A two-dimensional exciton moving across a magnetic field

An electron and a hole with mass ratio m_h/m_e = 1 have pseudomomentum K = 1 across a field B = 0.5, which puts their guiding centres K/B = 2 apart. In units with reduced mass and Coulomb coupling 1, their relative motion has H = ½p² + 0.03125(x − 2)² + 0.03125y² − 1/r. Enclose E, the lowest level with even parity under y → −y, in the 2D continuum.

Bounds, including intermediate ones, are rounded outwards (lower ones down, upper ones up), and each ε up to which W ≥ 0 is proved is rounded down. Gaps and percentages come from the printed numbers.

Expanded, H = H₀ − 1/r with H₀ = ½p² + 0.03125r² − 0.125x + 0.125. Its normal modes have Ω = 0.25 along x; Ω = 0.25 along y. So its spectrum in the sector starts at E₀ = 0.25.

Dropping the harmonic terms leaves the Coulomb level n = 1/2, so E ≥ −2. Giving 0.498p² to the attraction puts its level n = 1/2 at −2/0.996. Then H₀ − 0.498p² starts at 0.25·√0.004 ≥ 0.015. Together, E ≥ −1.994. From above, the trial function e^(−λr) with n, abs(m) = 1/2, 0 has ⟨H⟩ = 0.5λ² − 2λ + 0.125 + (3/64)/λ², and λ = 2 gives E ≤ −1.863.

To prove E ≥ ε, show that H − ε has no negative eigenvalue. For a share t of the kinetic energy, write H − ε = [t(p² + λ²)/2 − 1/r] + W. The bracket is diagonal in the Sturmians, which are Coulomb functions with the common exponent λ and ⟨1/r⟩ = 1. Its entries are tλn − 1, with n = radial nodes + |m| + ½, so only the first few are negative. If W ≥ 0, then W ≥ WP(PWP)⁻¹PW for any projector P (Aronszajn), and with P on a few Sturmians that leaves a finite matrix. For one function φ, with w = ⟨s, Wφ⟩ on each Sturmian s, the determinant changes sign, so that one negative eigenvalue is lifted, if ⟨φ, Wφ⟩ + Σw²/(tλn − 1) < 0. Sturmians left out of a table have w = 0.

Take t = 0.957, λ = 2 and ε = −1.866. Then H₀ − 0.4785p² starts at 0.25·√0.043 ≥ 0.051841. That is at least ε + tλ²/2 = 0.048, so W ≥ 0. For the single Sturmian φ with n, abs(m) = 1/2, 0,
  Wφ = [0.043/r − 0.009 + 0.03125r² − 0.125x]φ.
The table has each operator's element between s and φ at λ = 1. By scaling, w is their sum with the weights −0.009/2 = −0.0045, 0.03125/2³ ≈ 0.0039063 and −0.125/2² = −0.03125, plus 0.043 for s = φ.
s (n, abs(m)) | overlap | r² | x | w | tλn − 1 | w²/(tλn − 1)
1/2, 0 | 1/2 | 3/4 | 0 | 0.04368 | −0.043 | −0.04437
3/2, 0 | −1/2 | −9/4 | 0 | −0.006539 | 1.871 | 2.3e-5
3/2, 1 | 0 | 0 | 3/4 | −0.02344 | 1.871 | 2.9e-4
5/2, 0 | 0 | 9/4 | 0 | 0.008789 | 3.785 | 2.0e-5
5/2, 1 | 0 | 0 | −√3/4 | 0.01353 | 3.785 | 4.8e-5
7/2, 0 | 0 | −3/4 | 0 | −0.002930 | 5.699 | 1.5e-6
The last column and ⟨φ, Wφ⟩ = 0.04368 add up to −3.1e-4 < 0. That lifts the bracket's only negative entry, so E ≥ −1.866.

Now P takes all Sturmians with n ≤ N. The upper bound is Rayleigh–Ritz's in the same shells, with its own λ, and both are checked in interval arithmetic.
N | functions | λ | t | lower | upper | gap/binding | seconds, given λ
1/2 | 1 | 2 | 0.957 | −1.86481 | −1.8632 | 7.6e-4 | 0.01
3/2 | 3 | 1.8 | 0.99997 | −1.8646447 | −1.864547 | 4.6e-5 | 0.01
5/2 | 6 | 2 | 0.95 | −1.86463850 | −1.8646344 | 1.9e-6 | 0.01
9/2 | 15 | 2 | 0.95 | −1.8646381610 | −1.8646381568 | 2.0e-9 | 0.01
The binding energy obeys 2.1146381568 ≤ E₀ − E ≤ 2.1146381610, and relative gaps use its lower end. The earlier lower bounds fall short of the best upper one by 6.4% (free atom), 6.1% (shared kinetic energy) and 0.064% (one-function projection).

Perturbation theory from −2 adds 35/256 at first order, and −1.5163e-4 (|m| = 0) and −0.0012817 (|m| = 1) at second order. Its total, −1.8647146, is below the best lower bound by 0.0036% of the binding energy.

At N = 3/2 and λ = 1.8, a small t leaves more Sturmians with tλn < 1, and a large t makes W ≥ 0 fail sooner:
t | 1/(tλ) | W ≥ 0 is proved up to ε = | lower
0.1 | 5.56 | 0.075 | none found
0.2 | 2.78 | −0.101 | none found
0.5 | 1.11 | −0.634 | −1.86483
0.99997 | 0.556 | −1.619 | −1.8646447
0.99998 | 0.556 | −1.619 | −1.8646447

The best Ritz function's moments (uncertified), with the first trial's in brackets, are ⟨1/r⟩ ≈ 4.02 (4.00), ⟨x²⟩ ≈ 0.185 (0.188), ⟨y²⟩ ≈ 0.183 (0.188) and ⟨x⟩ ≈ 0.0195 (0). The weights of abs(m) = 0 and 1 are 0.99945 and 5.5e-4.

Varying K/B, which leaves E₀ the same:
K/B | binding at least | at most
0.2 | 2.2371 | 2.2372
1.2 | 2.1938 | 2.1939
2 | 2.1146 | 2.1147
2.6 | 2.0292 | 2.0293

The sector's lowest level of H + gx is concave in g, and its slope is the mean ⟨x⟩. So the chords between lower bounds at ±g and E ≤ −1.8646381568 enclose that mean.
g | lower at g | lower at −g | mean ≥ | ≤
0.04 | −1.8639851173 | −1.8655438809 | 0.0163 | 0.0227
0.004 | −1.8645615400 | −1.8647173076 | 0.01915 | 0.01979
0.0004 | −1.8646303853 | −1.8646459619 | 0.019428 | 0.019513
The exciton's velocity is dE/dK = 0.125·(2 − ⟨x⟩), so 0.247560 ≤ dE/dK ≤ 0.247572, against 0.25 without the field.